Josephson array at offset charge 1/3 on the rectangular lattice: moment bootstrap

On the infinite rectangular lattice, each site has a phase θ and an integer charge n = −i∂/∂θ. A site has 2 horizontal bonds and 2 vertical bonds. With ν = n − 1/3 and θ_ij = θ_i − θ_j,
H = ½ Σ ν_i² − 0.2 Σ_horizontal cos θ_ij − 0.1 Σ_vertical cos θ_ij.
Bound the ground-state energy per site, e.

Bounds and proved ranges are rounded outwards (lower ends down, upper ends up). Gaps come from the rounded bounds.

A first lower bound is an uncertainty relation. Let C + iS = 0.2 Σ_horizontal exp i(θ − θ_j) + 0.1 Σ_vertical exp i(θ − θ_j) around a site, so that C² + S² ≤ 0.36. For A = ν − i(2/3)S, A†A ≥ 0 reads ν² ≥ (2/3)C − (4/9)S². A site's energy is at least ½ν² − ½C ≥ (2/9)C² − (1/6)C − 0.08, so e ≥ −0.11125. Using instead ν² ≥ 1/9 and C ≤ 0.6 gives −11/45.

Trial states give the upper bounds 0.0186 from a mean-field product with ⟨n⟩ = 0.25 and |⟨exp iθ⟩| = 0.60; 0.0127 from a product of clusters of 4 sites.

The bootstrap works with the moments of a large periodic lattice's ground state, which stays a ground state when averaged over the space group, complex conjugation and the global phase. Let 1 be a neighbour of site 0 across a horizontal bond and 2 be a neighbour across a vertical bond, with a prime for another such neighbour, and average over the choices. Products are Weyl-ordered. Then
e = ½⟨ν²⟩ − 0.2⟨cos(θ₀ − θ₁)⟩ − 0.1⟨cos(θ₀ − θ₂)⟩.
Minimizing this under constraints that the ground state obeys gives a lower bound. For any operators O, the matrix ⟨O†O′⟩ is positive (positivity), and ⟨[H, O]⟩ = 0 (stationarity). As no O can lower the energy, the matrix G(O, O′) = ½⟨O†[H, O′] + O′†[H, O]⟩ is positive too (stability). For example,
⟨[H, ν₀ exp i(θ₀ − θ₁)]⟩ = −0.1 − 0.1⟨cos(θ₁ − θ₁′)⟩ − 0.1⟨cos(θ₁ − θ₂)⟩ − ⟨ν₀ν₁ cos(θ₀ − θ₁)⟩ + ⟨ν₀² cos(θ₀ − θ₁)⟩ + 0.1⟨cos(2θ₀ − 2θ₁)⟩ + 0.1⟨cos(2θ₀ − θ₁ − θ₁′)⟩ + 0.1⟨cos(2θ₀ − θ₁ − θ₂)⟩ = 0
⟨[H, ν₀ exp i(θ₀ − θ₂)]⟩ = −0.05 − 0.2⟨cos(θ₁ − θ₂)⟩ − 0.05⟨cos(θ₂ − θ₂′)⟩ − ⟨ν₀ν₂ cos(θ₀ − θ₂)⟩ + ⟨ν₀² cos(θ₀ − θ₂)⟩ + 0.05⟨cos(2θ₀ − 2θ₂)⟩ + 0.2⟨cos(2θ₀ − θ₁ − θ₂)⟩ + 0.05⟨cos(2θ₀ − θ₂ − θ₂′)⟩ = 0
G(exp(iθ), exp(iθ)) = 1/2 + ⟨ν⟩
G(exp(−iθ), exp(−iθ)) = 1/2 − ⟨ν⟩
G(exp i(θ₀ − θ₁), exp i(θ₀ − θ₁)) = 1

The first rung is positivity for the operators 1, ν₀, and ν_j and exp ±iθ_0j for the 4 neighbours j of site 0. Later rungs add stationarity and stability, which grow with the moments in use, and these groups of operators (not counting any that the first rung has):
phases (25 operators): exp iθ within three steps
far (32 operators): ν and exp iθ_ij on bonds with an end within one step
two-step (28 operators): exp iθ_ik for two-step paths ijk that contain site 0
doubles (44 operators): exp 2iθ_ij on bonds at site 0, and exp ±i(θ_ji + θ_jk) for paths ijk that contain site 0
kicks (52 operators): exp iθ_i times 1, ν_i, ν_j or exp iθ_ij, and adjoints, on the same bonds
currents (16 operators): ν_i exp ±iθ_ij there
integers: ⟨O†N(N − 1)O′⟩ is positive for phase factors O, as N = n₀ or n₀ + n_j is a whole number
Each dual certificate is checked in interval arithmetic. Its residual is controlled by a priori bounds from ⟨ν²⟩ ≤ 0.72, which holds because e is at most the energy of n = 0.

Each row keeps the earlier constraints. Where there was a choice, the first column shows the gap that each candidate would leave, and the best was taken. Gaps to 0.0127 are relative to the best trial state's gain over the state n = 0, which is 1/18 − 0.0127 ≈ 0.0429.
gap if added | added | moments | largest matrix | e ≥ | gap | seconds (other candidates excluded)
– | first rung | 23 | 14 | −0.0849 | 228% | 0.02
phases 228%, far 213%, two-step 186%, doubles 169%, kicks 143%, currents 144%, integers 188%, stationarity 228%, stability 228% | kicks | 85 | 26 | −0.0486 | 143% | 0.04
phases 143%, far 143%, two-step 139%, doubles 143%, currents 143%, integers 81%, stationarity 139%, stability 143% | integers | 139 | 26 | −0.0219 | 81% | 0.1
phases 81%, far 80%, two-step 79%, doubles 81%, currents 75%, stationarity 76%, stability 81% | currents | 142 | 30 | −0.0193 | 75% | 0.1
phases 75%, far 65%, two-step 58%, doubles 70%, stationarity 71%, stability 75% | two-step | 409 | 58 | −0.0123 | 58% | 0.3
phases 58%, far 55%, doubles 56%, stationarity 56%, stability 58% | far | 562 | 90 | −0.0110 | 55% | 0.5
phases 55%, doubles 53%, stationarity 52%, stability 55% | stationarity | 562 | 90 | −0.0096 | 52% | 0.6
phases 52%, doubles 49%, stability 52% | doubles | 912 | 134 | −0.0082 | 49% | 2
phases 49%, stability 49% | phases | 954 | 134 | −0.0082 | 49% | 2
– | stability | 1099 | 134 | −0.0082 | 49% | 3
The last rung has 76 stationarity equations. Its gap is 114% without integers, 67% without currents, 56% without two-step, 53% without far, 53% without stationarity, 52% without doubles and still 49% without any one of phases, kicks or stability.

Some optimal moments of the first and last rungs follow. They are uncertified, and quantities at an optimum use their unrounded values. Extremizing a moment on the last rung, with the energy held below the best trial state's, proves a range for it. A dash marks a first-rung moment that isn't in e.
moment | first rung | last rung | proved range
⟨ν⟩ | – | −0.09 | −0.29 to 0.17
⟨ν²⟩ | 0.11 | 0.25 | 0.16 to 0.34
⟨cos(θ₀ − θ₁)⟩ | 0.47 | 0.45 | 0.23 to 0.54
⟨cos(θ₀ − θ₂)⟩ | 0.45 | 0.41 | 0.12 to 0.52
⟨ν₀ν₁⟩ | – | −0.05 | −0.17 to 0.08
⟨cos(2θ₀ − 2θ₁)⟩ | – | 0.03 | −0.07 to 0.12
The mean charge ⟨n⟩ = ⟨ν⟩ + 1/3 is strictly between 0 and 1, which excludes a Mott insulator of integer filling. In all, −0.0082 ≤ e ≤ 0.0127.

With kicks, integers, currents, two-step and far added, at other Josephson couplings:
factor | e ≥ | trial state's e | ⟨ν⟩
1/4 | 0.05381 | 0.05401 | −0.3338 to −0.3287
1/2 | 0.0444 | 0.0495 | −0.34 to −0.09
2 | −0.168 | −0.126 | −0.32 to 0.28
4 | −0.553 | −0.506 | −0.31 to 0.31